Diffusion coefficient of a generalized exclusion process with up to 3 particles a site

Each site of an infinite chain holds 0 to 3 particles. Strings of adjacent sites change at these rates:
10 ⇌ 01: 1 both ways
11 ⇌ 02: 8 forward, 4 back
12 ⇌ 03: 2 both ways
20 ⇌ 11: 4 forward, 8 back
21 ⇌ 12: 2 both ways
22 ⇌ 13: 3/2 forward, 3 back
30 ⇌ 21: 2 both ways
31 ⇌ 22: 3 forward, 3/2 back
32 ⇌ 23: 2 both ways
In equilibrium the sites are independent, and 0, 1, 2, 3 have probabilities 1/6, 1/6, 1/3, 1/3. Particles are conserved, so there is no gap: if nothing else is conserved, hydrodynamics predicts that a wave of small wave number k relaxes at the rate Dk². Bound the Green–Kubo coefficient D.

Bounds are rounded outwards (lower ones down, upper ones up). Percentages come from the printed bounds, and the one after “at least” is rounded down.

The density is 11/6, and the particle number's variance per site is χ = 41/36. By the Varadhan–Spohn formula, Dχ is the infimum of ΣPc(d + δG)². The sum is over the forward moves, of probability P, rate c and particle displacement d, and δG is the change in any weighted count G of local patterns. G = 0 gives Dχ ≤ (1/36) + (1/36)(8) + (1/18)(2) + (1/18)(4) + (1/18)(2) + (1/9)(3/2) + (1/18)(2) + (1/18)(3) + (1/9)(2) = 49/36, so D ≤ 49/41.

Upper bounds. Let N count a pattern, with * for any site. Scaling one count optimally removes b²/A, where b = ΣPc·d·δG and A = ΣPc·δG². For G = N(23) − N(32), the flux Pc splits by (d, δG) as (1, −1): 8/27, (1, 0): 25/36, (1, 1): 1/3, (1, 2): 1/27. The distinct gains from a pattern of up to 2 sites that contains no 0, alone or less its mirror image:
G | b | A | D ≤
N(12) | −5/108 | 59/108 | 1.192
N(13) | 1/27 | 44/81 | 1.193
N(23) | 1/18 | 71/162 | 1.189
N(12) − N(21) | −5/54 | 65/81 | 1.186
N(13) − N(31) | 2/27 | 113/162 | 1.189
N(23) − N(32) | 1/9 | 7/9 | 1.182
Together, N(23) − N(32), N(13) − N(31) and N(12) − N(21) have A = [[252,−166,158], [−166,226,−177], [158,−177,260]]/324 and b = (1/9, 2/27, −5/54). The weights −A⁻¹b = (−0.455, −0.286, 0.197) remove b·A⁻¹b, and give D ≤ 1.117.

Lower bounds. Take other reversible rates a, of either sign, on the same moves, such that forward minus backward rates in a window equal h(window less its last site) − h(window less its first). Then ΣPa·δG = 0 for every G, and Cauchy–Schwarz gives Dχ ≥ (ΣPad)²/Σ(Pa²/c).
With each rule padded to 2 sites, take a = 2 for 10→01, 6 for 11→02, 6 for 12→03, 3 for 20→11, 7 for 21→12, 2 for 22→13, 6 for 30→21, 4 for 31→22, 3 for 32→23. Then h = 2[1] + 3[2] + 6[3], where brackets test a pattern. So Dχ ≥ (20/9)²/(130/27), and D ≥ 480/533.

Optimizing over all patterns, or all such rates, within a window:
sites | independent choices of a | D ≥ | D ≤ | seconds
2 | 3 | 0.9010 | 1.117 | <0.01
3 | 3 | 0.9010 | 1.108 | 0.07
4 | 24 | 1.082 | 1.106 | 1
5 | 78 | 1.089 | – | 2

So 1.089 ≤ D ≤ 1.106, a width of 1.5% of the upper bound. The uncorrelated estimate G = 0 is too high by at least 8.0%. With the same rates at other densities (a on 4 sites, G on 3):
density | bound from G = 0 | D ≥ | D ≤
123/830 | 1.371 | 1.351 | 1.353
27/44 | 1.317 | 1.243 | 1.255
201/76 | 1.516 | 1.483 | 1.488
4707/1630 | 1.847 | 1.843 | 1.844